Bound states of a waveguide junction with three leads

· · · · A · · · · ·
· · · B C · · D · ·
· · · · E F · G · ↑
· · · · · H · I J K
· L · · M N O P · ·
← Q R S T · ↓ · · ·
· · · U · · · · · ·

The lettered columns are 5, 3, 5, 3, 3, 3, 4, 3 and 5 wide, and the rows, from the top, 5, 4, 3, 5, 4, 4 and 4 high. Each arrow continues its row or column to infinity. With hard walls, bound the eigenvalues λₙ of −∇² below the continuum.

Bounds are rounded outwards (lower ones down, upper ones up). Gaps and binding energies come from the printed numbers.

The leads are 3, 4 and 5 wide, so the continuum's edge is π²/25 = 0.3947842. Hersch's method gives each shared border its own number p, and adds p∫ψ² over that border to the energy on one side and −p∫ψ² on the other, which changes nothing in total. Each piece then separates into intervals with these Robin coefficients at their ends (∞ at walls), and λ₁ is at least the lowest piece's level. The table gives each interval's two coefficients and its ground state, with rounded constants and coordinates measured within the piece, and adds up the exact levels, each rounded down.

piece | x ends: ground state | y ends: ground state | level ≥
A | (∞, ∞): sin(πx/3) | (−0.88, ∞): sinh(0.880(5−y)) | 1.096 − 0.774 = 0.322
B | (∞, −0.55): sinh(0.545x) | (∞, ∞): sin(πy/4) | −0.298 + 0.616 = 0.318
C | (0.55, ∞): sin(0.737(3−x)) | (−0.48, 0.88): sinh(0.474(4−y) + 0.60) | 0.543 − 0.225 = 0.318
D | (∞, ∞): sin(πx/4) | (−0.56, ∞): sinh(0.546(4−y)) | 0.616 − 0.299 = 0.317
E | (∞, −0.51): sinh(0.443x) | (∞, 0.48): sin(0.720y) | −0.197 + 0.517 = 0.320
F | (0.51, ∞): sin(0.727(3−x)) | (−0.52, ∞): sinh(0.457(3−y)) | 0.529 − 0.209 = 0.320
G | (∞, ∞): sin(πx/4) | (−0.55, 0.56): sinh(0.550(3−y) + 2.3) | 0.616 − 0.303 = 0.313
H | (∞, ∞): sin(πx/3) | (−0.88, 0.52): cosh(0.880(5−y) + 0.68) | 1.096 − 0.775 = 0.321
I | (∞, 0.14): sin(0.466x) | (0.18, 0.55): sin(0.314(5−y) + 0.52) | 0.216 + 0.098 = 0.314
J | (−0.14, −0.08): cosh(0.280(3−x) − 0.29) | (∞, ∞): sin(πy/5) | −0.079 + 0.394 = 0.315
K | (0.08, ∞): sin(0.358(5−x)) | (∞, 0.28): sin(0.430y) | 0.128 + 0.184 = 0.312
L | (∞, ∞): sin(πx/5) | (−0.35, ∞): sinh(0.285(4−y)) | 0.394 − 0.082 = 0.312
M | (∞, −0.27): sin(0.247x) | (0.26, ∞): sin(0.510(4−y)) | 0.060 + 0.260 = 0.320
N | (0.27, −0.28): cosh(0.282x + 1.9) | (∞, 0.88): sin(0.630y) | −0.080 + 0.396 = 0.316
O | (0.28, −0.28): exp(0.28x) | (0.88, ∞): sin(0.630(4−y)) | −0.079 + 0.396 = 0.317
P | (0.28, ∞): sin(0.517(4−x)) | (∞, −0.18): sin(0.223y) | 0.267 + 0.049 = 0.316
Q | (0.55, −0.08): sin(0.166x + 0.29) | (∞, 0.35): sin(0.537y) | 0.027 + 0.288 = 0.315
R | (0.08, −0.52): cosh(0.550x + 0.15) | (∞, ∞): sin(πy/4) | −0.302 + 0.616 = 0.314
S | (0.52, −0.08): sin(0.162x + 0.30) | (0.35, ∞): sin(0.537(4−y)) | 0.026 + 0.288 = 0.314
T | (0.08, ∞): sin(0.570(3−x)) | (∞, −0.26): sinh(0.0869y) | 0.324 − 0.008 = 0.316
U | (∞, ∞): sin(πx/5) | (∞, −0.35): sinh(0.285y) | 0.394 − 0.082 = 0.312

The lead at Q, with p = −0.55, has π²/16 − 0.55² ≥ 0.314, the lead at O, with p = −0.88, has π²/9 − 0.88² ≥ 0.322 and the lead at K, with p = −0.28, has π²/25 − 0.28² ≥ 0.316. So λ₁ ≥ 0.312.

Cutting off a lead 1.5 widths down with a Robin wall of coefficient κ leaves a tail that costs at least its threshold minus κ². So λₙ is at least the smaller of that and the cut region's n-th level, which finite elements bound by Lehmann–Goerisch. The same functions, with tails that decay at the rate κ, give upper bounds. Binding is the edge minus the upper bound.

n | widest lead's κ | lower | upper | binding/edge | gap/binding
1 | 0.1962 | 0.356234 | 0.356250 | 9.76% | 0.042%

Neumann cuts at the arrows' tails (Robin ones in narrower leads) leave level 2 at or above 0.4114, so exactly one level lies below the edge. The maps give the trial probabilities in percent (uncertified).

n = 1, with 18% in the leads:
 ·  ·  · <1  ·  ·  ·  ·  ·
 ·  · <1 <1  ·  · <1  ·  ·
 ·  ·  · <1 <1  ·  1  ·  ·
 ·  ·  ·  · <1  · 18 23 38
<1  ·  · <1 <1 <1  2  ·  ·
<1 <1 <1 <1  ·  ·  ·  ·  ·
 ·  · <1  ·  ·  ·  ·  ·  ·